Building a superpotential for the field of a Gaussian charge, one function at a time

In the continuum in three dimensions, H = −½∇² + V(r) in atomic units, with V(r) = −erf(r)/r. Bound the lowest level E with ℓ = 0 and with ℓ = 1 by factorizing H. Errors are relative to the binding energy.

Bounds are rounded outwards (lower ones down, upper ones up). Errors come from the printed numbers, unless stated otherwise.

For ℓ = 0 and any φ(r), let A = d/dr − 1/r + φ. On reduced radial functions H = ½A†A + L, where L = V + ½(φ′ + 2φ/r − φ²), so E ≥ inf L (Barta), as A†A ≥ 0. If the solution of Au = 0 has a finite norm and energy, it gives the upper bound ⟨L⟩. Maximizing inf L is a convex problem. Of 27 candidate terms, each step adds the one that does best and can be rounded and proved in interval arithmetic, with near ties going to the shorter formula. A few of the others, picked by rank, are compared with it, using unrounded and uncertified optima. The tables give each step's bounds, L at a few radii, and the time to round and prove the lower bound. Errors are measured from the middle of the node count's interval.

1. Alone, r/√(1 + r²) leaves an error of 8.4%. Using r/(4 + r²) instead would make it 1.7 times as large, and using r e^(−0.5r) instead would make it 1.8 times as large. With φ = 0.77r/√(1 + r²), L = −erf(r)/r + 1.155/√(1 + r²) − 0.29645r²/(1 + r²) − 0.385r²/(1 + r²)^(3/2) ≥ −0.359, tightest at r ≈ 1.7. Here u = r exp(−0.77√(1 + r²)).
2. Adding r e^(−r²) removes 69% of the error. That gain would be 90% as large with r/√(4 + r²), under 1% with 1/√r and under 1% with a constant. With φ = 0.72r/√(1 + r²) − 0.16r e^(−r²), L = −erf(r)/r + 1.08/√(1 + r²) − 0.2592r²/(1 + r²) − 0.36r²/(1 + r²)^(3/2) − 0.24e^(−r²) + 0.16r²e^(−r²) + 0.1152r²e^(−r²)/√(1 + r²) − 0.0128r²e^(−2r²) ≥ −0.3398, tightest at r ≈ 0.79 and 2.0. Here u = r exp(−0.72√(1 + r²) − 0.08e^(−r²)).
3. Adding r/(1 + r²) removes 85% of the error. That gain would be 93% as large with r/√(4 + r²), under 1% with 1/√r and under 1% with a constant. With φ = 0.812r/√(1 + r²) − 0.08r e^(−r²) − 0.177r/(1 + r²), L = −erf(r)/r + 1.218/√(1 + r²) − 0.2655/(1 + r²) − 0.329672r²/(1 + r²) − 0.262276r²/(1 + r²)^(3/2) + 0.1613355r²/(1 + r²)² − 0.12e^(−r²) + 0.08r²e^(−r²) + 0.06496r²e^(−r²)/√(1 + r²) − 0.01416r²e^(−r²)/(1 + r²) − 0.0032r²e^(−2r²) ≥ −0.3324, tightest at r ≈ 0.96 and 2.2.
4. Adding r/√(0.25 + r²) removes 40% of the error. That gain would be 83% as large with r/(4 + r²). With φ = 0.847r/√(1 + r²) − 0.072r e^(−r²) − 0.172r/(1 + r²) − 0.036r/√(0.25 + r²), φ′ = 0.847/(1 + r²)^(3/2) + 0.072(2r² − 1)e^(−r²) + 0.172(1 + r)(r − 1)/(1 + r²)² − 0.072/(1 + 4r²)^(3/2) and L ≥ −0.33189, tightest at r ≈ 0, 0.99, 2.1 and 7.3.
5. Adding r/(0.25 + r²) removes 71% of the error. That gain would be 67% as large with e^(−0.1r). With φ = 1.13r/√(1 + r²) − 0.052r e^(−r²) − 0.1964r/(1 + r²) − 0.3271r/√(0.25 + r²) + 0.08025r/(0.25 + r²), φ′ = 1.13/(1 + r²)^(3/2) + 0.052(2r² − 1)e^(−r²) + 0.1964(1 + r)(r − 1)/(1 + r²)² − 0.6542/(1 + 4r²)^(3/2) − 0.321(1 + 2r)(2r − 1)/(1 + 4r²)² and L ≥ −0.33136, tightest at r ≈ 1.1, 2.0 and 4.7.

A validated node count gives −0.331140719 < E < −0.331140717.
step | lower | error | upper | error | L(0.3) | L(1.1) | L(2) | L(3.4) | L(6) | time
1 | −0.359 | 8.4% | −0.3296 | 0.47% | −0.044 | −0.327 | −0.356 | −0.341 | −0.327 | 20 ms
2 | −0.3398 | 2.6% | −0.33079 | 0.11% | −0.3089 | −0.3355 | −0.3397 | −0.3214 | −0.2989 | 40 ms
3 | −0.3324 | 0.38% | −0.3311378 | 0.00088% | −0.3074 | −0.3319 | −0.3322 | −0.3313 | −0.3321 | 80 ms
4 | −0.33189 | 0.23% | −0.33114037 | 0.00011% | −0.32533 | −0.33171 | −0.33179 | −0.33087 | −0.33176 | 0.2 s
5 | −0.33136 | 0.066% | −0.331140667 | 0.000015% | −0.32727 | −0.33136 | −0.33136 | −0.33102 | −0.33110 | 0.2 s

Refitting without one term multiplies the final unrounded error by 20 (r/√(1 + r²)), 7.0 (r e^(−r²)), 36 (r/(1 + r²)), 4.0 (r/√(0.25 + r²)) and 3.4 (r/(0.25 + r²)). At step 5 the dual optimum (uncertified), the lowest-energy distribution that these terms can't rule out, puts probabilities 0.058, 0.186, 0.550 and 0.206 at r ≈ 0.492, 1.09, 1.99 and 4.71. Its ⟨r⟩ ≈ 2.30 and ⟨V⟩ ≈ −0.529 compare with the true 2.23 and −0.529.

For ℓ = 1, L = V + ½(φ′ + 4φ/r − φ²).

1. Alone, a constant leaves an error of 1.8%. Using r/√(1 + r²) instead would make it 2.4 times as large, and using 1/(20 + r) instead would make it 5.8 times as large. With φ = 0.5, L = 1/r − 0.125 − erf(r)/r ≥ −0.125, tightest at r = ∞. Here u = r² exp(−0.5r).
2. Adding e^(−r) removes 27% of the error. That gain would be 46% as large with r/√(1 + r²). With φ = 0.4972 − 0.1e^(−r), L = 0.9944/r − 0.12360392 − erf(r)/r − 0.2e^(−r)/r + 0.09972e^(−r) − 0.005e^(−2r) ≥ −0.1244, tightest at r ≈ 2.2 and 5.9. Here u = r² exp(−0.4972r − 0.1e^(−r)).
3. Adding r e^(−0.25r²) removes 70% of the error. That gain would be 37% as large with r e^(−r). With φ = 0.493 − 0.42e^(−r) + 0.0283r e^(−0.25r²), L = 0.986/r − 0.1215245 − erf(r)/r − 0.84e^(−r)/r + 0.41706e^(−r) + 0.07075e^(−0.25r²) − 0.0139519r e^(−0.25r²) − 0.007075r²e^(−0.25r²) − 0.0882e^(−2r) + 0.011886r e^(−r(1 + 0.25r)) − 0.000400445r²e^(−0.5r²) ≥ −0.12327, tightest at r ≈ 1.5, 3.4 and 6.8.

A validated node count gives −0.12279495 < E < −0.12279494.
step | lower | error | upper | error | L(1) | L(2.9) | L(4.8) | L(7.4) | L(10) | time
1 | −0.125 | 1.8% | −0.12240 | 0.32% | 0.0323 | −0.1250 | −0.1250 | −0.1250 | −0.1250 | 6 ms
2 | −0.1244 | 1.3% | −0.12260 | 0.16% | −0.0095 | −0.1238 | −0.1243 | −0.1243 | −0.1242 | 30 ms
3 | −0.12327 | 0.39% | −0.1227883 | 0.0054% | −0.1039 | −0.12298 | −0.12296 | −0.12323 | −0.12291 | 70 ms

At step 2 the dual optimum (uncertified), the lowest-energy distribution that these terms can't rule out, puts probabilities 0.266 and 0.734 at r ≈ 2.00 and 6.52. Its ⟨r⟩ ≈ 5.32 and ⟨V⟩ ≈ −0.245 compare with the true 5.13 and −0.239.

These factorizations alone put the excitation energy between 0.20787 and 0.20858.